Weighted Anderson clusters for a spin-(3/2, ½, ½, ½) Heisenberg branched chain with four sites and two pendant spins per cell

Each cell n ∈ ℤ has spins aₙ, bₙ, cₙ and dₙ of lengths 3/2, ½, ½ and ½ (ħ = 1), and

H = Σₙ [aₙ·bₙ + bₙ·cₙ + bₙ·dₙ + dₙ·bₙ₊₁].

Bound the ground-state energy per cell, e, by sharing each coupling among its copies in a finite cluster, equally and then optimally.

Gaps and percentage ranges come from the printed, rounded bounds, and the ranges are rounded outwards (lower ends down, upper ends up).

If the translates of K add up to H, then e is at least K's lowest level. All bounds are verified and rounded outwards. On the consecutive sites d₁, a₂, b₂, c₂, d₂ (written d₁…d₂), equal shares give

K = a₂·b₂ + b₂·c₂ + b₂·d₂ + d₁·b₂.

For total spin 5/2, with d₁ + a₂, d₁ + a₂ + b₂ and d₁ + a₂ + b₂ + c₂ of lengths (1, 3/2, 2), (2, 3/2, 2), (2, 5/2, 2) or (2, 5/2, 3), the matrix is [[1, 0, 0, 0], [0, −9/5, 7√6/30, √210/30], [0, 7√6/30, 53/60, −√35/60], [0, √210/30, −√35/60, 11/12]]. The sectors of K begin at −1 for total spin ½ (4 multiplets), −1.5 for 3/2 (6), −2 for 5/2 (4) and 1.5 for 7/2 (1). So e ≥ −2.

On d₁…b₃, equal shares give

K = (1/2) (a₂·b₂ + a₃·b₃ + d₁·b₂ + d₂·b₃) + b₂·c₂ + b₂·d₂.

The lowest sectors of K begin at −1.748 for total spin ½ (20 multiplets), −1.969 for 3/2 (29), −2.039 for 5/2 (26) and −2.108 for 7/2 (16). So e ≥ −2.108.

The lowest multiplet has ⟨a₂·b₂⟩ = −0.83 and ⟨a₃·b₃⟩ = −1.18; ⟨d₁·b₂⟩ = −0.277 and ⟨d₂·b₃⟩ = −0.292. To first order, moving part of a positive coupling to a copy with a higher mean raises the level. Optimizing and rounding gives

K = 0.985 a₂·b₂ + 0.015 a₃·b₃ + b₂·c₂ + b₂·d₂ + 0.945 d₁·b₂ + 0.055 d₂·b₃.

The lowest sectors of K begin at −1.975 for total spin ½, −1.985 for 3/2, −1.992 for 5/2 and −1.999 for 7/2. So e ≥ −1.999.

Matrix-product states of bond dimension χ give e ≤ −1.9813 (χ = 2), −1.98239 (χ = 4) and −1.9824 (χ = 8 to 48). For 10 of the 22 clusters tried, picked by their results, the table has the lower bound with equal shares, that level's total spin, and the bound with optimized shares. A gap is the distance to −1.9824 as a fraction of |e| ≈ 1.9824.

cluster | spins | states | equal shares | total spin | gap | optimized | gap | time
d₁…d₂ | 5 | 64 | −2 | 5/2 | 0.89% | −2 | 0.89% | 0.01 s
b₁…c₂ | 6 | 128 | −2.297 | 2 | 16% | −2.289 | 15% | 0.02 s
c₁…d₂ | 6 | 128 | −2 | degenerate | 0.89% | −2 | 0.89% | 0.02 s
a₁…b₂ | 6 | 256 | −2.188 | 3 | 10% | −2.180 | 10% | 0.04 s
d₁…a₃ | 6 | 256 | −2 | degenerate | 0.89% | −2 | 0.89% | 0.01 s
d₁…b₃ | 7 | 512 | −2.108 | 7/2 | 6.3% | −1.999 | 0.84% | 0.09 s
a₁…d₂ | 8 | 1024 | −2.053 | 4 | 3.6% | −1.998 | 0.79% | 0.2 s
d₁…d₃ | 9 | 2048 | −1.9914 | 9/2 | 0.45% | −1.9900 | 0.38% | 0.2 s
c₁…d₃ | 10 | 4096 | −1.9914 | degenerate | 0.45% | −1.9900 | 0.38% | 0.2 s
d₁…b₄ | 11 | 16384 | −2.054 | 11/2 | 3.6% | −1.9893 | 0.35% | 5 s

So −1.9893 ≤ e ≤ −1.9824. The lower bound comes from the row d₁…b₄, by a separate certificate that is not printed. The cluster b₁…c₂, which cuts a₁·b₁, d₀·b₁ on the left and b₂·d₂ on the right, leaves an optimized gap of 0.3066, which is 17 times the 0.0176 of c₁…d₂, which cuts b₁·c₁, b₁·d₁ on the left and d₂·b₃ on the right. On d₁…d₃ optimizing gains 0.0014. With the rest kept equal, reweighting aₙ·bₙ alone recovers under 0.1% of the unrounded gain; bₙ·cₙ alone, under 0.1%; bₙ·dₙ alone, 52%; dₙ·bₙ₊₁ alone, 52% (separate gains need not add up).

On d₁…b₄, the rounded shares below, listed from left to right, prove e ≥ −1.9895. This cluster's −1.9893 in the table above uses the shares before rounding. At the optimum, some state of the lowest level gives all copies of a term one mean. The means are uncertified.

term | copies' means at equal shares | new shares | common mean at the optimum | trial state
aₙ·bₙ | −0.92, −0.93, −1.17 | 0.42, 0.57, 0.01 | −1.014 | −1.022
bₙ·cₙ | −0.39, −0.40 | 0.42, 0.58 | −0.339 | −0.341
bₙ·dₙ | −0.36, −0.36 | 0.47, 0.53 | −0.319 | −0.310
dₙ·bₙ₊₁ | −0.31, −0.27, −0.31 | 0.37, 0.6, 0.03 | −0.317 | −0.310

The classical energy is −1.5, so fluctuations deepen it by 32.1 to 32.7%. Linear spin-wave theory gives −1.9767, above [−1.9893, −1.9824].

With coupling J on dₙ·bₙ₊₁, the cluster d₁…b₃ has these rounded best shares. The upper bounds use χ ≤ 16.

J | equal-share bound | shares of aₙ·bₙ | dₙ·bₙ₊₁ | e ≥ | e ≤
0.25 | −1.939 | 1, 0 | 0.25, 0 | −1.7968 | −1.7936
0.5 | −1.986 | 1, 0 | 0.5, 0 | −1.8541 | −1.8467
1.5 | −2.270 | 1, 0 | 1.4, 0.1 | −2.185 | −2.156
2 | −2.469 | 0.95, 0.05 | 1.75, 0.25 | −2.394 | −2.366